²⁴Ne in the d5/2–s1/2–d3/2 shell model with pairing and quadrupole forces, spin 0

²⁴Ne is modelled as two protons and six neutrons outside an inert ¹⁶O core, in the finite basis of the orbits 0d5/2, 1s1/2 and 0d3/2 at ε = 0, 0.9 and 5.1 MeV. They interact only through isovector pairing of time-reversed states, with G = 0.8 MeV (so that a J = 0 pair in one orbit gains (j + ½)G), and the force −0.4 MeV·(r₁r₂/b²)² P₂(cos θ₁₂) between distinct nucleons, for oscillator orbitals of length b. Bound E, the lowest of the 355 levels with spin I = 0.

Bounds are rounded outwards (lower ones down, upper ones up). Gaps come from the printed numbers, and each set of other percentages is rounded to sum to 100%, counting any unlisted rest.

Diagonal elements of the interaction V, in MeV:
d5/2–d5/2, J = 0…5: −3.52, −0.74, −0.11, 0.46, 0.56, −0.40
d5/2–s1/2, J = 2, 3: 0.16, −0.80 (T = 0) and −0.16, 0.80 (T = 1)
d5/2–d3/2, J = 1…4: −0.87, 0.30, 0.43, −0.40 (T = 0) and −0.70, −0.08, 0.80, −0.16 (T = 1)
s1/2–s1/2, J = 0, 1: −0.80, 0
s1/2–d3/2, J = 1, 2: −0.80, −0.16 (T = 0) and 0.80, 0.16 (T = 1)
d3/2–d3/2, J = 0…3: −2.58, −0.20, 0.59, −0.20
Between J = 0 pairs in d5/2, s1/2, d3/2, V ≈ [−3.52, −2.77, −2.30; −2.77, −0.80, −2.26; −2.30, −2.26, −2.58].

Average over all determinants of protons (d5/2)², neutrons (d5/2)⁶. Pair counts times means of the unrounded V, isospin 0 then 1, are 7·(−0.160) + 21·0.064 for d5/2–d5/2. With Σε = 0, this centroid, taken without regard to spin, is 0.22.

H is the sum over 28 pairs of V + (ε₁ + ε₂)/7, whose lowest eigenvalues, with their (J, T), are at least −6.903 (0, 1), −2.204 (1, 0), −1.680 (3, 0) and −1.470 (2, 1). So E ≥ 28·(−6.903) ≥ −193.29. By Yang's bound one pair state holds at most 8·18/(2·24) = 3 pairs, so filling the multiplets gives E ≥ 9·(−6.903) + 9·(−2.204) + 10·(−1.680) ≥ −98.77.

Minimizing ⟨H⟩ over two-body density matrices that obey necessary conditions gives a lower bound. Coupled to good angular momentum, the matrix has 63 entries, with ⟨I²⟩ = 0 and ⟨T²⟩ ≥ 6. D, Q and G require ⟨O†O⟩ ≥ 0 for O = aa, a†a† and a†a, and T1 and T2 require ⟨O†O + OO†⟩ ≥ 0 for a†a†a† and a†a†a, in blocks labelled by the rank and isospin of O. Where a row's optimum clearly violates a block not yet imposed, one is named. The last row gives up isospin averaging, to fix exactly Z = 2 valence protons.
conditions | blocks, largest size | E ≥ | gap | violated eigenvalue | time
D | 10, 5 | −122.85 | 802% | G(1, 0): −4.2 | 30 ms
DQ | 20, 5 | −121.05 | 788% | G(1, 0): −3.0 | 50 ms
DG | 22, 8 | −24.87 | 84% | T2(1/2, 1/2): −0.21 | 90 ms
DQG | 32, 8 | −24.87 | 84% | T2(1/2, 1/2): −0.21 | 0.1 s
+T1 | 45, 22 | −23.65 | 75% | T2(1/2, 1/2): −0.13 | 0.2 s
+T2 | 60, 66 | −15.96 | 19% | – | 1 s
+sharp Z | 64, 130 | −14.62 | 8.7% | – | 19 s
From above, diagonalization (7,562 states, 0.4 s) gives −13.43. So −14.62 ≤ E ≤ −13.43 MeV, with the lower bound from the +sharp Z row, whose own certificate isn't printed. Gaps to that upper bound are shares of 13.65 MeV, the trial state's gain below the centroid.

In the trial state, the DQG certificate's squares make up its gap of 11.44 MeV (D 54%, G 46%). Of its 12 G blocks, these matter most. Listed, from unrounded values, are the lowest eigenvalue at the DQ optimum, the MeV lost if the block is dropped, its squares' value in the trial state, and the main transitions in its leading square (where that is well determined).
block | eigenvalue | loss | value | transitions
(3, 0) | −1.36 | 6.4 | 0.83 | 29% d5/2→d5/2, 25% s1/2→d5/2, 25% d5/2→s1/2
(1, 0) | −3.00 | 5.8 | 0.39 | –
(2, 0) | −1.92 | 2.3 | 1.58 | 77% d3/2→d5/2, 11% d5/2→d5/2, 6% d5/2→d3/2
(1, 1) | −0.81 | 1.1 | 2.04 | 47% d3/2→d5/2, 28% s1/2→s1/2, 12% d5/2→d5/2
(5, 0) | −0.57 | 0.72 | 0.27 | 100% d5/2→d5/2
(4, 0) | −0.87 | 0.23 | 0.15 | 79% d3/2→d5/2, 21% d5/2→d3/2

The orbits' occupations (uncertified), and the number of pairs in the fullest J = 0 isotriplet:
optimum | d5/2 | s1/2 | d3/2 | pairs
DQ | 3.93 | 2.00 | 2.07 | 18.40
DQG | 4.81 | 1.56 | 1.64 | 3.12
+T1 | 4.67 | 1.43 | 1.89 | 3.11
+T2 | 5.54 | 1.40 | 1.06 | 2.42
diagonalization | 5.45 | 1.56 | 0.99 | 2.56

The lowest level of each of these spins, with the same H, has these two lower bounds and upper bound:
I | DQG | +T2, proton number fixed exactly | E ≤
0 | −24.87 | −14.62 | −13.43
2 | −24.14 | −13.62 | −10.07
4 | −22.33 | −11.10 | −6.99
6 | −19.07 | −6.77 | −1.79
8 | −14.13 | −0.29 | 3.17
10 | −7.40 | 9.08 | 9.97
These figures can't order I = 2 against I = 0. Above the I = 0 level, I = 4 lies at 2.33 to 7.63, I = 6 lies at 6.66 to 12.83 and I = 8 lies at 13.14 to 17.79 MeV, and I = 10 lies above it too.